Five neutrons in the 0g9/2 shell with a schematic force: bounds on the ground state

Five neutrons occupy one j = 9/2 orbit, a finite basis of 10 states. In MeV,
H = 2 n₀ + 3 n₂ + n₆ + n₈,
where n_J counts the pairs of angular momentum J = 0, 2, …, 8. Bound E, the lowest of the 20 levels with any total spin I.

After allowing for any numerical error, bounds are rounded outwards (lower ones down, upper ones up), and the certificate's collected terms down. Gaps and percentages come from the printed numbers.

⟨H⟩ depends only on the mean n_J ≥ 0, so minimizing it under any conditions that every state obeys bounds E from below. There are 5·4/2 = 10 pairs, so E ≥ 10·0 = 0. That minimum has n₄ = 10.

The square of the rank-k multipole operator (k = 1, …, 9) can't be negative. Recoupled into pairs, it is G_k = 5 + 2 Σ R_k(J) n_J ≥ 0, with R_k(J) = −10{9/2 9/2 J; 9/2 9/2 k} (a 6j symbol). With v particles unpaired (the seniority), the quasi-spin Casimir gives n₀ = (5 − v)(7 − v)/20. The levels divide into 1 with v = 1, 9 with v = 3 and 10 with v = 5, so n₀ ≤ 6/5.

Of these 10 inequalities the minimum violates four. Each step imposes the violated one that raises the bound most. Bounds come from the unrounded minima.
1. G₁ = 5 − (198 n₀ + 174 n₂ + 118 n₄ + 30 n₆ − 90 n₈)/99 is −6.92 there. Imposing G₁ ≥ 0 gives E ≥ 3.29, at n₄ ≈ 6.71 and n₈ ≈ 3.29. In its place, G₈ (which was −3.7) would give 2.56, G₄ (which was −3.2) would give 2.00 and G₇ (which was −0.16) would give 0.32.
2. G₄ = 5 + (2574 n₀ + 39 n₂ − 1051 n₄ + 984 n₆ − 1116 n₈)/1287 is −3.33 there. Imposing G₄ ≥ 0 gives E ≥ 4.49, at n₄ ≈ 5.507, n₆ = 183/88 and n₈ ≈ 2.413. In its place, G₈ (which was −0.84) would give 3.91.
3. G₈ = 5 + (4862 n₀ − 884 n₂ − 2108 n₄ − 425 n₆ − 15 n₈)/2431 is −0.154 there. Imposing G₈ ≥ 0 gives E ≥ 4.57, at n₀ ≈ 0.0586, n₄ ≈ 5.48, n₆ ≈ 1.98 and n₈ ≈ 2.48.
Now all 10 hold. For a certificate, subtract the conditions with rounded multipliers, collect terms, and give all 10 pairs the lowest coefficient:
H ≥ H − 0.267 G₁ − 0.2526 G₄ − 0.5247 G₈
≥ −5.2215 + 0.9794 n₀ + 3.6524 n₂ + 0.9795 n₄ + 0.9795 n₆ + 0.9795 n₈
≥ −5.2215 + 10·0.9794 ≥ 4.57.
Leaving out one group at a time, the linear program falls to 2.66 without the odd-rank G_k and to 3.29 without the even-rank G_k, and can spare seniority.

Trial states in this sector bound E from above. The one of seniority 1, with n_J ≈ 1.20, 1.00, 1.80, 2.60, 3.40, gives E ≤ 11.41. The best vector in 20 determinants (7 ms), with n_J ≈ 0.22, 0.62, 3.78, 2.37, 3.02, gives E ≤ 7.67. The best vector's excess of 3.10 MeV over 4.57 comes from the certificate's terms (multiplier times value in the unrounded state), led by 2.673·0.617 for n₂ (53%), 0.5247·1.50 for G₈ (25%), 0.2526·1.56 for G₄ (13%) and 0.267·1.00 for G₁ (9%).

For O of the form a†a†a† (T1) or a†a†a (T2), the three-body terms of O†O + OO† ≥ 0 cancel, which leaves 22 matrix conditions on the n_J, of size ≤ 5. Step 3 violates twelve, above all T2 at rank 9/2. That one implies 71 n₀ + 8 n₂ − 8 n₄ + 12 n₆ − 2 n₈ ≥ 0, where step 3 has −21, and this cut alone gives 5.14. With all 22, a minimum (uncertified) has n_J ≈ 0.26, 0.52, 4.21, 2.19, 2.83.
conditions | E ≥ | gap | time
sum rules | 0.00 | 277% | <1 ms
linear program | 4.57 | 112% | <1 ms
+ T1 | 6.87 | 29% | 20 ms
+ T2 | 7.07 | 22% | 40 ms
Gaps to the upper bound are shares of the 2.77 MeV of binding below 10.44, the mean energy of all states. So 7.07 ≤ E ≤ 7.67 MeV, with the lower bound from the T2 row, whose own certificate isn't printed.

For neighbouring particle numbers, the two lower bounds and the upper one are:
neutrons | levels | linear program | + T1, T2 | E ≤
3 | 10 | 0.27 | 0.73 | 0.82
4 | 18 | 1.85 | 2.82 | 2.87
5 | 20 | 4.57 | 7.07 | 7.67
6 | 18 | 11.25 | 12.22 | 12.27
7 | 10 | 19.07 | 19.53 | 19.62
The second difference E(4) + E(6) − 2E(5) is therefore between −0.30 and 1.00 MeV. Its sign is left open.